Solvable potentials from below for a quartic potential in two dimensions

(a) A particle in two dimensions has H = −∇² + V with V = r⁴/2 (ħ²/2m = 1). E₀ < E₁ < … are its levels among radial states. Bound the first levels from below, each by its own solvable potential, and enclose the spacing E₁ − E₀.
(b) E₀ < E₁ < … are its levels with angular momentum ℓ = 3. The rest is as in (a).

Bounds are rounded outwards (lower ones down, upper ones up). Percentages and bounds on E₁ − E₀ come from the rounded numbers as printed.

(a) Here ∇²ψ = ψ″ + ψ′/r, with weight r.

By the min–max principle, V ≥ V₀ + C everywhere puts each level at least C above the matching level of V₀. The best V₀ can differ for each n.

Level n = 0. The harmonic potential V₀ = r² has levels eₙ = 4n + 2. Since
  V − V₀ + 1/2 = r⁴/2 − r² + 1/2 = (1/2)(r² − 1)² ≥ 0
min–max gives E₀ ≥ 2 − 1/2 = 3/2.

Level n = 1. The harmonic potential V₀ = 9r²/4 has levels eₙ = (3/2)(4n + 2). Since
  V − V₀ + 81/32 = r⁴/2 − 9r²/4 + 81/32 = (1/2)(r² − 9/4)² ≥ 0
min–max gives E₁ ≥ 9 − 81/32 = 207/32.

Level n = 2. The harmonic potential V₀ = 25r²/9 has levels eₙ = (5/3)(4n + 2). Since
  V − V₀ + 31/8 = r⁴/2 − 25r²/9 + 31/8 = (1/2)(r² − 25/9)² + 11/648 ≥ 0
min–max gives E₂ ≥ 50/3 − 31/8 = 307/24.

Upper bounds. The eigenvalues of H on any two-dimensional subspace, its Ritz values, lie above E₀ and E₁ in turn. Take φ = e^(−3r²/4) and the orthogonal χ = (r² − 2/3)φ. Matrix elements are taken as (g, Hh) = ∫(g′h′ + Vgh). Averaging over the normalized φ², ⟨rⁿ⁺²⟩/⟨rⁿ⟩ = (n + 2)/3, so ⟨r²⟩ = 2/3, ⟨r⁴⟩ = 8/9, ⟨r⁶⟩ = 16/9 and ⟨r⁸⟩ = 128/27. Then
  (φ, Hφ) = ⟨r⁴/2 + 9r²/4⟩ = 4/9 + 3/2 = 35/18
  (φ, Hχ) = ⟨r⁶/2 + 23r⁴/12 − 9r²/2⟩ = 8/9 + 46/27 − 3 = −11/27
  (χ, Hχ) = ⟨r⁸/2 + 19r⁶/12 − 79r⁴/9 + 9r²⟩ = 64/27 + 76/27 − 632/81 + 6 = 274/81
  ‖χ‖² = ⟨r⁴ − 4r²/3 + 4/9⟩ = 8/9 − 8/9 + 4/9 = 4/9
The Ritz values solve (E − 35/18)(E − 137/18) = 121/324, so E₀ ≤ 43/9 − √((17/6)² + 121/324) = 43/9 − √2722/18 < 1.88 and E₁ ≤ 43/9 + √((17/6)² + 121/324) = 43/9 + √2722/18 < 7.68.

So 1.50 ≤ E₀ ≤ 1.88 and 6.46 ≤ E₁ ≤ 7.68, which gives 4.58 ≤ E₁ − E₀ ≤ 6.18. Numerically (not certified) the levels are 1.861, 7.564 and 14.870, so the lower bounds 1.50, 6.46 and 12.79 miss by 6.3%, 19% and 36% of the first spacing.

(b) Writing ψ = r³e^(3iθ)f(r) makes f a radial function in 8 dimensions, with ∇²f = f″ + 7f′/r and weight r⁷.

Level n = 0. The harmonic potential V₀ = 9r²/4 has levels eₙ = (3/2)(4n + 8). Since
  V − V₀ + 81/32 = r⁴/2 − 9r²/4 + 81/32 = (1/2)(r² − 9/4)² ≥ 0
min–max gives E₀ ≥ 12 − 81/32 = 303/32.

Level n = 1. The harmonic potential V₀ = 25r²/9 has levels eₙ = (5/3)(4n + 8). Since
  V − V₀ + 31/8 = r⁴/2 − 25r²/9 + 31/8 = (1/2)(r² − 25/9)² + 11/648 ≥ 0
min–max gives E₁ ≥ 20 − 31/8 = 129/8.

Level n = 2. The harmonic potential V₀ = 4r² has levels eₙ = 2(4n + 8). Since
  V − V₀ + 8 = r⁴/2 − 4r² + 8 = (1/2)(r² − 4)² ≥ 0
min–max gives E₂ ≥ 32 − 8 = 24.

Upper bounds. Take φ = √r·e^(−r²) and the orthogonal χ = (r² − 9/4)φ. Averaging over the normalized φ², ⟨rⁿ⁺²⟩/⟨rⁿ⟩ = (n + 9)/4, so ⟨1/r²⟩ = 4/7, ⟨r²⟩ = 9/4, ⟨r⁴⟩ = 99/16, ⟨r⁶⟩ = 1287/64 and ⟨r⁸⟩ = 19305/256. Then
  (φ, Hφ) = ⟨r⁴/2 + 4r² − 2 + 1/(4r²)⟩ = 99/32 + 9 − 2 + 1/7 = 2293/224
  (φ, Hχ) = ⟨r⁶/2 + 23r⁴/8 − 15r² + 23/4 − 9/(16r²)⟩ = 1287/128 + 2277/128 − 135/4 + 23/4 − 9/28 = −107/224
  (χ, Hχ) = ⟨r⁸/2 + 7r⁶/4 − 815r⁴/32 + 107r²/2 − 63/4 + 81/(64r²)⟩ = 19305/512 + 9009/256 − 80685/512 + 963/8 − 63/4 + 81/112 = 37017/1792
  ‖χ‖² = ⟨r⁴ − 9r²/2 + 81/16⟩ = 99/16 − 81/8 + 81/16 = 9/8
The Ritz values solve (E − 2293/224)(E − 4113/224) = 11449/56448, so E₀ ≤ 3203/224 − √((65/16)² + 11449/56448) < 10.22 and E₁ ≤ 3203/224 + √((65/16)² + 11449/56448) < 18.39.

So 9.46 ≤ E₀ ≤ 10.22 and 16.12 ≤ E₁ ≤ 18.39, which gives 5.90 ≤ E₁ − E₀ ≤ 8.93. Numerically (not certified) the levels are 10.194, 18.280 and 27.229, so the lower bounds 9.46, 16.12 and 24.00 miss by 9.1%, 27% and 40% of the first spacing.